Low levels of the Cornell potential for bottomonium, bounded by tangent power laws

In the continuum in three dimensions, H = −0.2∇² + V(r), in GeV and GeV⁻¹, for two quarks of mass 5, with V(r) = −0.4/r + 0.15r. A level (n,ℓ) has n radial nodes and angular momentum ℓ. Bound (0,0), (0,1), (1,0), (0,2), (0,3), (2,0), (1,2), (2,1) and (1,3), with errors relative to each level's kinetic energy.

Bounds are rounded outwards (lower ones down, upper ones up). Errors and gaps come from the printed numbers.

Here V′ = 0.4/r² + 0.15 is positive, and V″ = −0.8/r³. If V is a convex function of h(r), each tangent c + a h lies below V and bounds every level from below, by min–max. Concavity gives upper bounds. Any contact radius t is valid. The tables round the best t, and give the tangent's a and c, the level in the potential a h, and the bound that results. Errors are measured from the middle of the node count's intervals, in the last table.

For h = −1/r, rV″ + 2V′ = 0.3 is positive, so V is convex in h. Then a = 0.4 + 0.15t² and c = 0.3t. The Coulomb levels give E ≥ c − 1.25a²/N², with N = n + ℓ + 1. This is best where t³V′ = 0.4t + 0.15t³ equals 0.4N².
level | N | t | a | c | level of a h | lower | error
(0,0) | 1 | 0.8 | 0.4960 | 0.2400 | −0.3075 | −0.068 | 16%
(0,1) | 2 | 1.8 | 0.8860 | 0.5400 | −0.2453 | 0.294 | 20%
(1,0) | 2 | 1.8 | 0.8860 | 0.5400 | −0.2453 | 0.294 | 46%
(0,2) | 3 | 2.6 | 1.414 | 0.7800 | −0.2777 | 0.502 | 17%
(0,3) | 4 | 3.2 | 1.936 | 0.9600 | −0.2928 | 0.667 | 15%
(2,0) | 3 | 2.6 | 1.414 | 0.7800 | −0.2777 | 0.502 | 61%
(1,2) | 4 | 3.2 | 1.936 | 0.9600 | −0.2928 | 0.667 | 39%
(2,1) | 4 | 3.2 | 1.936 | 0.9600 | −0.2928 | 0.667 | 57%
(1,3) | 5 | 3.8 | 2.566 | 1.1400 | −0.3292 | 0.810 | 34%

For h = r², rV″ − V′ = −1.2/r² − 0.15 is negative, so V is concave in h. Then a = 0.2/t³ + 0.075/t and c = 0.075t − 0.6/t. The oscillator gives E ≤ c + M√(0.2a), with M = 4n + 2ℓ + 3. This is best where t³V′ = 0.4t + 0.15t³ equals 0.1M².
level | M | t | a | c | level of a h | upper | error
(0,0) | 3 | 1.34 | 0.1391 | −0.3473 | 0.5004 | 0.154 | 49%
(0,1) | 5 | 2.2 | 0.052874 | −0.1077 | 0.5142 | 0.407 | 22%
(1,0) | 7 | 2.9 | 0.034062 | 0.0106 | 0.5778 | 0.589 | 47%
(0,2) | 7 | 2.9 | 0.034062 | 0.0106 | 0.5778 | 0.589 | 13%
(0,3) | 9 | 3.5 | 0.026093 | 0.0911 | 0.6502 | 0.742 | 8.9%
(2,0) | 11 | 4.1 | 0.021195 | 0.1612 | 0.7162 | 0.878 | 40%
(1,2) | 11 | 4.1 | 0.021195 | 0.1612 | 0.7162 | 0.878 | 21%
(2,1) | 13 | 4.6 | 0.018359 | 0.2146 | 0.7877 | 1.003 | 29%
(1,3) | 13 | 4.6 | 0.018359 | 0.2146 | 0.7877 | 1.003 | 16%

For h = r, V″ = −0.8/r³ is negative, so V is concave in h. Then a = 0.4/t² + 0.15 and c = −0.8/t. By scaling, E ≤ c + 0.2ε(5a)^(2/3), where ε is a node-count bound for −∇² + r.
level | ε | t | a | c | level of a h | upper | error
(0,0) | 2.3382 | 1.22 | 0.4187 | −0.6557 | 0.7653 | 0.110 | 36%
(0,1) | 3.3613 | 2.1 | 0.2407 | −0.3810 | 0.7606 | 0.380 | 12%
(1,0) | 4.088 | 2.7 | 0.20487 | −0.2963 | 0.8308 | 0.535 | 30%
(0,2) | 4.2482 | 2.8 | 0.2010 | −0.2857 | 0.8525 | 0.567 | 5.1%
(0,3) | 5.051 | 3.5 | 0.182653 | −0.22857 | 0.95091 | 0.7224 | 2.8%
(2,0) | 5.5206 | 3.8 | 0.17770 | −0.2105 | 1.0204 | 0.810 | 22%
(1,2) | 5.6298 | 3.9 | 0.17630 | −0.20513 | 1.03515 | 0.831 | 7.5%
(2,1) | 6.2077 | 4.4 | 0.17066 | −0.1818 | 1.1169 | 0.936 | 12%
(1,3) | 6.3322 | 4.5 | 0.16975 | −0.1778 | 1.1353 | 0.958 | 4.6%

A validated node count gives the true levels. They are shown with the gap between the best bounds above, the uncertified kinetic energy and mean radius, and the local power 1 + rV″/V′ there:
level | E between | envelope gap | ⟨T⟩ | ⟨r⟩ | power
(0,0) | −0.0143 and −0.0142 | 52% | 0.342 | 1.09 | −0.38
(0,1) | 0.3488 and 0.3489 | 32% | 0.269 | 2.06 | 0.23
(1,0) | 0.4391 and 0.4392 | 76% | 0.319 | 2.53 | 0.41
(0,2) | 0.5521 and 0.5522 | 22% | 0.289 | 2.81 | 0.50
(0,3) | 0.71355 and 0.71356 | 17% | 0.321 | 3.45 | 0.63
(2,0) | 0.7283 and 0.7284 | 83% | 0.371 | 3.67 | 0.67
(1,2) | 0.8043 and 0.8044 | 46% | 0.355 | 3.86 | 0.70
(2,1) | 0.8908 and 0.8909 | 69% | 0.390 | 4.27 | 0.74
(1,3) | 0.9401 and 0.9402 | 38% | 0.386 | 4.42 | 0.76

Of the eight steps between these levels in order of energy, the envelopes prove (0,0) < (0,1) and (0,2) < (0,3). Convexity in −1/r itself (Baumgartner–Grosse–Martin) puts (1,0) above (0,1), (1,2) above (0,3) and (2,1) above (1,2), in fact by 0.090, 0.091 and 0.087. Concavity in r² puts (1,0) below (0,2), (2,0) below (1,2) and (2,1) below (1,3), in fact by 0.11, 0.076 and 0.049.